Boundary terms in a cluster bound for the Hubbard model on the chain of corner-sharing tetrahedra at n = 2/3

Spin-½ electrons move on an infinite one-dimensional lattice with sites A, B and C in each cell. Each cell's bonds, with the far end's cell offset in brackets, are of three types:
  α: A–B, A–C, B–A(1), C–A(1)
  β: B–C
  γ: A–A(1)
Coordination numbers are 6 for A, and 3 for B and C.

  H = −Σ_bonds t T_ij + Σ_sites U d_i,

with T_ij = Σ_σ (c†_iσ c_jσ + h.c.), n_i = n_i↑ + n_i↓ and d_i = n_i↑ n_i↓. Here t = 1 and U = 5. There are n = 2/3 electrons per site, or 2 per cell, and e is the ground-state energy per site.

Take the cluster A0 B0 C0 A1 B1 C1, with sites numbered 1 to 6 in that order. Sites are named by position, so B1 is site B of cell 1. Which equalities between the means of equivalent operators raise its lower bound on e most, starting from equal weights?

Bounds are rounded outwards (lower ones down, upper ones up). Gaps and percentages come from the printed numbers.

Averaging a ground state over the lattice's symmetries keeps its energy and gives equivalent terms equal means. The equivalent sites are B ~ C. So if a cluster operator h has the same total coefficient, for each type of term, as one cell of H − μ Σ n_i, then 3e − 2μ = ⟨h⟩, which is at least the lowest level λ of h over all sectors of particle number and Sᶻ. Each bound has its own best μ, and a cluster's means refer to a mixture of the lowest states of h with the right density. The cluster has the bonds α 12 13 24 34 45 46, β 23 56, γ 14. Equal weights give
  h = −(2/3)(T_12 + T_13 + T_24 + T_34 + T_45 + T_46) − 0.5(T_23 + T_56) − T_14 + 2.5(d_1 + d_2 + d_3 + d_4 + d_5 + d_6) − μ[0.5(n_1 + n_2 + n_3 + n_4 + n_5 + n_6)],
and e ≥ −1.5969 at μ ≈ 0.00. The largest sector has 400 states. Some of the means that should agree are (uncertified)
  d_1 0.050, d_4 0.079;
  d_2 0.031, d_5 0.055;
  T_12 1.067, T_24 0.686, T_45 0.893;
  T_23 0.999, T_56 1.296;
  n_1 0.606, n_4 0.689;
  n_2 0.530, n_5 0.822.

Upper bounds come from trial states. Uncorrelated sites, filled at random so as to minimize just the on-site terms, have energy 0. A Hartree–Fock state (local spins up to 0.16, hardly any net spin) gives e ≤ −1.1986. Matrix-product states of bond dimension 16 and 40 give e ≤ −1.3728 and −1.3734. A gap is the distance from a lower bound to −1.3734, relative to the energy 1.3734 gained over the uncorrelated sites.

If operators F and G are equivalent in the lattice, a multiple of F − G may be added to h, and the best one forces ⟨F⟩ = ⟨G⟩. Below, operators are averaged over the permutations generated by (5 6) and (2 3). We write S_i for the spin at i, X_ij = Σ_σ (c†_iσ c_jσ + h.c.) n_i,−σ, Y_ij = Σ_σ (c†_iσ c_jσ + h.c.)(n_i,−σ − n_j,−σ)², S_ij = ½ c†_i σ c_j + h.c. (σ being the Pauli matrices) and R_kij = c†_k↑ c†_k↓ (c_i↓ c_j↑ + c_j↓ c_i↑) + h.c. For the five types of operator whose means disagree most, among simple ones on up to three orbitals, imposing just the most violated relation gives
  Y_56 − Y_23, with mean 0.564: e ≥ −1.5658;
  n_4 T_12 − n_1 T_24, with mean 0.402: e ≥ −1.5428;
  T_12 − T_24, with mean 0.381: e ≥ −1.5559;
  n_5 n_6 − n_2 n_3, with mean 0.378: e ≥ −1.5519;
  n_4 T_56 − n_1 T_23, with mean 0.370: e ≥ −1.5669.
Each step below makes such trials and keeps the best, reoptimizing all coefficients. An arrow is a translation, and ~ another symmetry.
step | F | G | their sites | ⟨F⟩, ⟨G⟩ before | both after | lower bound | its rise as a share of the starting gap
1 | n_4 T_12 | n_1 T_24 | A1 A0 B0 ~ A0 B0 A1 | 0.613, 0.211 | 0.435 | −1.5428 | 24%
2 | n_5 | n_2 | B1 → B0 | 0.887, 0.461 | 0.700 | −1.4492 | 42%
3 | n_2 n_4 | n_1 n_2 | B0 A1 ~ A0 B0 | 0.400, 0.317 | 0.365 | −1.4446 | 2.1%
4 | S_2·S_34 | S_5·S_46 | B0 C0 A1 ~ B1 A1 C1 | −0.191, −0.262 | −0.220 | −1.4357 | 4.0%
5 | S_4·S_12 | S_1·S_24 | A1 A0 B0 ~ A0 B0 A1 | −0.164, −0.185 | −0.164 | −1.4323 | 1.5%
6 | X_41 | X_14 | A1 A0 ~ A0 A1 | 0.299, 0.264 | 0.291 | −1.4314 | 0.4%
7 | R_124 | R_412 | A0 B0 A1 ~ A1 A0 B0 | 0.178, 0.157 | 0.165 | −1.4301 | 0.6%
8 | n_2 n_3 n_5 | n_2 n_5 n_6 | B0 C0 B1 ~ B0 B1 C1 | 0.229, 0.215 | 0.224 | −1.4296 | 0.2%
9 | R_423 | R_123 | A1 B0 C0 ~ A0 B0 C0 | 0.115, 0.086 | 0.105 | −1.4291 | 0.2%
10 | n_5 T_23 | n_2 T_56 | B1 B0 C0 ~ B0 B1 C1 | 0.798, 0.784 | 0.791 | −1.4287 | 0.2%
11 | T_45 | T_24 | A1 B1 ~ B0 A1 | 0.697, 0.678 | 0.681 | −1.4284 | 0.1%
12 | X_21 | X_54 | B0 A0 → B1 A1 | 0.178, 0.170 | 0.173 | −1.4281 | 0.1%
13 | T_56 | T_23 | B1 C1 → B0 C0 | 1.172, 1.152 | 1.163 | −1.4278 | 0.1%
14 | X_42 | X_45 | A1 B0 ~ A1 B1 | 0.174, 0.161 | 0.172 | −1.4274 | 0.2%
15 | Y_23 | Y_56 | B0 C0 → B1 C1 | 0.706, 0.693 | 0.709 | −1.4271 | 0.1%

Steps 1, 3, 4, 5, 6, 7, 8, 9, 10, 12, 14 and 15 bring in operators that h did not contain. Rounded to three decimals, the final certificate, at μ = 0.875, adds to h
  0.073(n_4 T_12 − n_1 T_24) + 1.159(n_5 − n_2) + 0.281(n_2 n_4 − n_1 n_2) + 0.338(S_2·S_34 − S_5·S_46) + 0.253(S_4·S_12 − S_1·S_24) + 0.5(X_41 − X_14) + 0.452(R_124 − R_412) − 0.138(n_2 n_3 n_5 − n_2 n_5 n_6) + 0.099(R_423 − R_123) + 0.133(n_5 T_23 − n_2 T_56) + 0.36(T_45 − T_24) + 0.385(X_21 − X_54) + 0.38(T_56 − T_23) + 0.224(X_42 − X_45) + 0.262(Y_23 − Y_56).
With 0, 1, 2, … electrons the lowest levels are about 0.00, −3.24, −5.84, −6.030, −6.031, −6.030, −5.76, −4.85, −3.02, −0.69, 2.10, 5.67, 9.75. The proved minimum gives e ≥ [−6.0311 + 0.875 × 2]/3 ≥ −1.4271.

Optimizing the weights of H's terms imposes 7 relations and gives −1.4294. Whole families, with P_ij = c†_i↑ c†_i↓ c_j↓ c_j↑ + h.c., add to that:
family | more relations | lower bound | share of that gap closed
+ X_ij | 8 | −1.4266 | 5.0%
+ R_kij | 10 | −1.4268 | 4.6%
+ S_k·S_ij | 10 | −1.4275 | 3.4%
+ d_k S_i·S_j | 10 | −1.4277 | 3.0%
+ n_k T_ij | 10 | −1.4278 | 2.9%
+ n_i d_j | 8 | −1.4283 | 2.0%
+ n_k S_i·S_j | 10 | −1.4283 | 2.0%
+ Y_ij | 3 | −1.4284 | 1.8%
+ n_k n_i n_j | 3 | −1.4286 | 1.4%
+ d_i d_j | 3 | −1.4287 | 1.3%
+ S_i·S_j | 3 | −1.4289 | 0.9%
+ P_ij | 3 | −1.4290 | 0.7%
+ d_k T_ij | 10 | −1.4290 | 0.7%
+ n_i n_j | 3 | −1.4292 | 0.4%
+ the families on up to two orbitals together | 31 | −1.4266 | 5.0%
+ the families on up to three orbitals together | 94 | −1.4266 | 5.0%
The first eight families' largest mismatches at the optimized weights are X_12 0.176 against X_45 0.158; R_423 0.105 against R_123 0.075; S_5·S_46 −0.217 against S_2·S_13 −0.231; d_1 S_2·S_3 −0.003 against d_4 S_5·S_6 −0.008; n_2 T_13 0.329 against n_5 T_46 0.309; n_5 d_4 0.026 against n_2 d_1 0.023; n_1 S_2·S_3 −0.121 against n_4 S_2·S_3 −0.128; Y_12 0.285 against Y_45 0.270.
The last row took 0.6 s from a warm start, and the 15 chosen relations reach 99.7% of its gain over their starting point.

The gap 0.0532 of the best bound splits among the terms of H by the difference of their uncertified means:
term | coefficient per site | mean in the bound | in the best trial state | part of the gap
d_i on A | 5/3 | 0.0510 | 0.0562 | 0.009
d_i on B and C | 10/3 | 0.0421 | 0.0427 | 0.002
T_ij on α bonds | −4/3 | 0.6639 | 0.7758 | −0.149
T_ij on β bonds | −1/3 | 1.1686 | 1.1738 | −0.002
T_ij on γ bonds | −1/3 | 1.1314 | 0.5514 | 0.193

Result: −1.4266 ≤ e ≤ −1.3734, a gap of 3.9%. The lower bound comes from adding the family X_ij, by a separate certificate that is not shown. The best mean-field energy found, −1.1986, is too high by 0.1748 to 0.2280.